Stark shift of vinylarsine at 10 kV/cm

Treat vinylarsine (SMILES C=C[AsH2]), with the dihedral C–C–As–(lone pair) near 0°, as a rigid rotor with principal axes a, b and c, ignoring nuclear spin and any torsion or inversion (whose tunnelling can average away a component of a real dipole). Its calculated dipole (B3LYP/def2-SVPD) is 0.64 D along the a axis and 0.38 D along the b axis. With no angular momentum about the field, a state is a function of the field's direction n = (x, y, z) in the frame (a, b, c). In GHz, with its rounded rotational constants, a coupling of 0.5034 per D·kV/cm and L = −i n×∇ on the unit sphere,

H = 36.4 L_x² + 3.85 L_y² + 3.61 L_z² − 3.22x − 1.91y.

Bound its lowest eigenvalue E, and how well 10 kV/cm orients the dipole. All claims are about this model, not about experiment.

Bounds, including derived ones and any figure marked "at least", are rounded outwards (lower ones down, upper ones up), and the field term's minimum is rounded down. Gaps and percentages come from the printed bounds.

The field term alone gives E ≥ −3.74387. To use the kinetic energy, take Barta's bound E ≥ min Hψ/ψ with ψ = exp(k·n). The linear part of this local energy is (7.46k_x − 3.22)x + (40.01k_y − 1.91)y, when k_z = 0, and the rest is −36.4(n×k)_x² − 3.85(n×k)_y² − 3.61(n×k)_z². Cancelling the linear part, with k ≈ (0.432, 0.0477, 0), proves E ≥ −0.801. The better choice k = (0.37, 0.046, 0) has

Hψ/ψ ≈ −0.4598x − 0.0695y − 0.0076x² + 0.1229xy − 0.4942y² − 0.6041z².

Add 0.605(x² + y² + z² − 1), which is zero, and complete the squares:

0.5974(x + 0.1029y − 0.3849)² + 0.1045(y − 0.1065)² + 0.0009126z² − 0.6947.

Done in exact fractions, this gives E ≥ −0.695.

From above, k = (0.41, 0.047, 0) has |⟨n⟩| = coth 2|k| − 1/(2|k|) = 0.263387, with |k| = 0.412685, and energy (0.263387/0.412685)(3.73·0.41² + 20.005·0.047² − 3.22·0.41 − 1.91·0.047). Hence E ≤ −0.4715.

For a convergent ladder, keep the spherical harmonics up to J, and within the rest replace the field term by its minimum, about −3.74387. That lowers H and leaves only shell J + 1 coupled; higher shells lie above 3.61(J + 2)(J + 3) − 3.74387. At J = 0 the coupled levels solve E = −3.22²/[3(3.716 − E)] − 1.91²/[3(36.266 − E)], the rest of shell 1 lies at 36.506, and the bound is the least of all these.

J | lower | Ritz (upper) | gap/|E| | time
0 | −0.80 | 0 | 169% | 6 ms
1 | −0.4744 | −0.4660 | 1.8% | 5 ms
2 | −0.473079 | −0.473058 | 0.0044% | 5 ms
3 | −0.47307683 | −0.47307681 | 4.2×10⁻⁶% | 6 ms

So the exponentials miss E by 47% from below and 0.33% from above, and the ladder passes them at J = 1 and J = 2. Second-order perturbation theory, −(3.22²/7.46 + 1.91²/40.01)/3 = −0.4937, is too low by at least 0.020. Harmonic libration about the field, with quanta 5.199 and 9.605, gives half their sum less 3.74387, or 3.6581, too high by at least 4.1. Taken alone, the dipole along a gives [−0.44409, −0.44408] and the dipole along b gives [−0.030383, −0.030382]; their sum is too low by at least 0.0013.

E is concave in the field, and its slope against the relative field is −√(3.22² + 1.91²)⟨cos⟩, for the angle between dipole and field. At 9.9 and 10.1 kV/cm it is at least −0.46403 and −0.482202, against at most −0.473076 midway. So (−0.46403 + 0.473076)/0.01 ≤ √(3.22² + 1.91²)⟨cos⟩ ≤ (−0.473076 + 0.482202)/0.01, and for vinylarsine ⟨cos⟩ lies in [0.2416, 0.2438]. The last Ritz state has ⟨n⟩ = (0.264, 0.03, 0), uncertified, for a dipole along (0.86, 0.51, 0). The next eigenvalue of this H, 7.46 above E without a field, lies in [7.701134, 7.701136] by the last row's matrices, which is 8.17421 to 8.17422 above it.

Gaps and ratios use the printed bounds unless stated. Intermediate decimals and uncertified values are each rounded from full precision, but the libration estimate uses the printed ones. The comparisons with E use the table's best bounds, which are tighter than the worked exponentials'.